Ground-state bootstrap of a triangle of quartic oscillators

On the whole of ℝ³, with ħ = 1, H = ½(p_x² + p_y² + p_z²) + V and
  V = 0.5(x⁴ + y⁴ + z⁴) + 0.5(x − y)⁴ − 0.25(xz + yz).
Bound the ground energy E₀ on both sides.

Bounds, including derived ones, are rounded outwards (lower ones down, upper ones up). Widths and growth factors come from the printed numbers, and keep two significant digits.

Expanded, V = x⁴ − 2x³y + 3x²y² − 2xy³ + y⁴ + 0.5z⁴ − 0.25xz − 0.25yz. The ground state is invariant under (x, y, z) → (−x, −y, −z) and (x, y) → (y, x). The partial derivatives of V are
  V_x = 4x³ − 6x²y + 6xy² − 2y³ − 0.25z
  V_y = −2x³ + 6x²y − 6xy² + 4y³ − 0.25z
  V_z = 2z³ − 0.25x − 0.25y
Stationarity, ⟨[H, O]⟩ = 0, gives
  O = xp_x: ⟨p_x²⟩ = 4⟨x⁴⟩ − 6⟨x³y⟩ + 6⟨x²y²⟩ − 2⟨xy³⟩ − 0.25⟨xz⟩
  O = zp_z: ⟨p_z²⟩ = 2⟨z⁴⟩ − 0.25⟨xz⟩ − 0.25⟨yz⟩
  O = xp_z − zp_x: −4⟨x³z⟩ + 6⟨x²yz⟩ − 6⟨xy²z⟩ + 2⟨xz³⟩ + 2⟨y³z⟩ − 0.25⟨x²⟩ − 0.25⟨xy⟩ + 0.25⟨z²⟩ = 0
  O = yp_z − zp_y: 2⟨x³z⟩ − 6⟨x²yz⟩ + 6⟨xy²z⟩ − 4⟨y³z⟩ + 2⟨yz³⟩ − 0.25⟨xy⟩ − 0.25⟨y²⟩ + 0.25⟨z²⟩ = 0
So E₀ = ⟨ε⟩, with ε = 3x⁴ − 6x³y + 9x²y² − 6xy³ + 3y⁴ + 1.5z⁴ − 0.5xz − 0.5yz.

Every state has ⟨O†O⟩ ≥ 0, and the ground state also has ⟨O†[H, O]⟩ ≥ 0, as O cannot lower its energy. For O = ∂_x + W, with a polynomial W, these are ⟨P⟩ ≥ 0 and ⟨N⟩ ≥ 0, where
  P = xV_x + W² − W_x, N = ½V_xx − 2WV_x + 0.5|∇W|², and likewise in the other variables.

From below:
  O = ∂_x + 1.5x − 0.4y − 0.1z: P₁ = 4x⁴ − 6x³y + 6x²y² − 2xy³ + 2.25x² − 1.2xy − 0.55xz + 0.16y² + 0.08yz + 0.01z² − 1.5
  O = ∂_y − 0.4x + 1.5y − 0.1z: P₂ = −2x³y + 6x²y² − 6xy³ + 4y⁴ + 0.16x² − 1.2xy + 0.08xz + 2.25y² − 0.55yz + 0.01z² − 1.5
  O = ∂_z − 0.1x − 0.1y + z: P₃ = 2z⁴ + 0.01x² + 0.02xy − 0.45xz + 0.01y² − 0.45yz + z² − 1
  ε − 0.5P₁ − 0.5P₂ − 0.5P₃ = x⁴ − 2x³y + 3x²y² − 2xy³ + y⁴ + 0.5z⁴ − 1.21x² + 1.19xy − 0.04xz − 1.21y² − 0.04yz − 0.51z² + 2
This equals 1.43 + vᵀGv, where the positive pivots of G's Gaussian elimination show that it is a sum of squares:
  v = (z², yz, y², xz, xy, x², 1), G = [0.5, 0, −0.04, 0, 0.04, −0.04, −0.255; 0, 0.08, 0, −0.04, −0.048, 0.048, −0.02; −0.04, 0, 1, 0.048, −1, 0.94, −0.605; 0, −0.04, 0.048, 0.08, −0.048, 0, −0.02; 0.04, −0.048, −1, −0.048, 1.12, −1, 0.595; −0.04, 0.048, 0.94, 0, −1, 1, −0.605; −0.255, −0.02, −0.605, −0.02, 0.595, −0.605, 0.57], pivots ≈ 0.50, 0.080, 1.0, 0.058, 0.081, 0.060, 0.015
Hence E₀ ≥ 1.43.

From above:
  O = ∂_x + 2.6x − 0.3y: N₄ = −20.8x⁴ + 33.6x³y − 34.8x²y² + 14xy³ − 1.2y⁴ + 6x² − 6xy + 1.3xz + 3y² − 0.15yz + 3.425
  O = ∂_y − 0.3x + 2.6y: N₅ = −1.2x⁴ + 14x³y − 34.8x²y² + 33.6xy³ − 20.8y⁴ + 3x² − 6xy − 0.15xz + 6y² + 1.3yz + 3.425
  O = ∂_z + 2.1z: N₆ = −8.4z⁴ + 1.05xz + 1.05yz + 3z² + 2.205
  −ε − 0.19N₄ − 0.19N₅ − 0.25N₆ = 1.18x⁴ − 3.044x³y + 4.224x²y² − 3.044xy³ + 1.18y⁴ + 0.6z⁴ − 1.71x² + 2.28xy + 0.019xz − 1.71y² + 0.019yz − 0.75z² − 1.85275
This equals −2.8 + vᵀGv:
  v = (z², yz, y², xz, xy, x², 1), G = [0.6, 0, −0.025, 0, 0.036, −0.025, −0.375; 0, 0.05, 0, −0.036, 0.02, −0.0197, 0.0095; −0.025, 0, 1.18, −0.02, −1.522, 1.07, −0.855; 0, −0.036, −0.02, 0.05, 0.0197, 0, 0.0095; 0.036, 0.02, −1.522, 0.0197, 2.084, −1.522, 1.14; −0.025, −0.0197, 1.07, 0, −1.522, 1.18, −0.855; −0.375, 0.0095, −0.855, 0.0095, 1.14, −0.855, 0.94725], pivots ≈ 0.60, 0.050, 1.2, 0.024, 0.11, 0.035, 0.023
Hence E₀ ≤ 2.8.

Give weight 1 to x, y and z and weight 2 to each momentum. Both conditions, for all O up to a total weight, and stationarity, for products of two such O, form a semidefinite program in the moments. Its least and greatest ⟨H⟩ bound E₀, and its duals are checked exactly. The width between the bounds is relative to the zero-point energy, E₀ − min V ≈ 1.99.

constraints | free moments | lower | upper | width | seconds
⟨V⟩ with position moments only | 13 | −0.0442 | none | — | 0.03
weight 2, without ⟨O†[H, O]⟩ ≥ 0 | 12 | 1.49 | none | — | 0.04
weight 2 (13 operators) | 12 | 1.49 | 2.64 | 0.58 | 0.07
weight 3 (32 operators) | 32 | 1.9429 | 1.998 | 0.028 | 0.1
weight 4 (71 operators) | 65 | 1.947227 | 1.94786 | 3.2×10⁻⁴ | 0.7
weight 5 (140 operators) | 129 | 1.94724270 | 1.9472438 | 5.5×10⁻⁷ | 6
weight 6 (259 operators) | 225 | 1.94724274 | 1.94724275 | 5.0×10⁻⁹ | 70

Trial states give E₀ ≤ 2.08 (Hartree product) and E₀ ≤ 1.94724275 (24 oscillator states a variable). The bootstrap's upper bound passes the first at weight 3.

With constraints left out at weight 4, each bound's distance from the opposite end of the best interval, [1.94724274, 1.94724275], grows by the factor in brackets:

restriction | lower | upper
momenta appear in no product | 1.935 (×780) | 2.62 (×1100)
no O above weight 2 mixes three variables | 1.947222 (×1.3) | 1.94792 (×1.1)
⟨O†[H, O]⟩ ≥ 0 only to weight 3, stationarity kept | 1.9429 (×280) | 1.998 (×82)
⟨O†O⟩ only to weight 3 | 1.9443 (×190) | 1.963 (×26)
no O of weight 4 acts on x or y | 1.9446 (×170) | 1.978 (×50)

The same constraints bound other means. The further columns are uncertified.

mean of | certified at weight 4 | a loose optimum at weight 2, without ⟨O†[H, O]⟩ ≥ 0 | Hartree product state
x² | [0.29987, 0.30012] | 0.36 | 0.25
z² | [0.3649, 0.3661] | 0.51 | 0.36
xy | [0.09601, 0.09618] | 0.10 | 0 within 10⁻⁴
yz | [0.02690, 0.02722] | 0.055 | 0 within 10⁻⁴
x⁴ | [0.24968, 0.24982] | 0.22 | 0.17
p_x² | [0.94912, 0.94933] | 0.76 | 1.03

O = x + y + 0.89z − 0.05x³ − 0.04x²y − 0.01x²z − 0.04xy² − 0.05y³ − 0.01y²z has zero mean, ⟨O[H, O]⟩ ≤ 1.271 and ⟨O²⟩ ≥ 1.0749, so E₁ − E₀ ≤ 1.183 (diagonalization gives 1.176). The variance of x is at least 0.299, so the dipole sum rule makes its polarizability at least 4 × 0.299² ≥ 0.357. The harmonic approximation min V + ½Σω, with min V ≈ −0.044 and ω ≈ 0.82, 0.94, 1.21, gives 1.441, which is provably too low.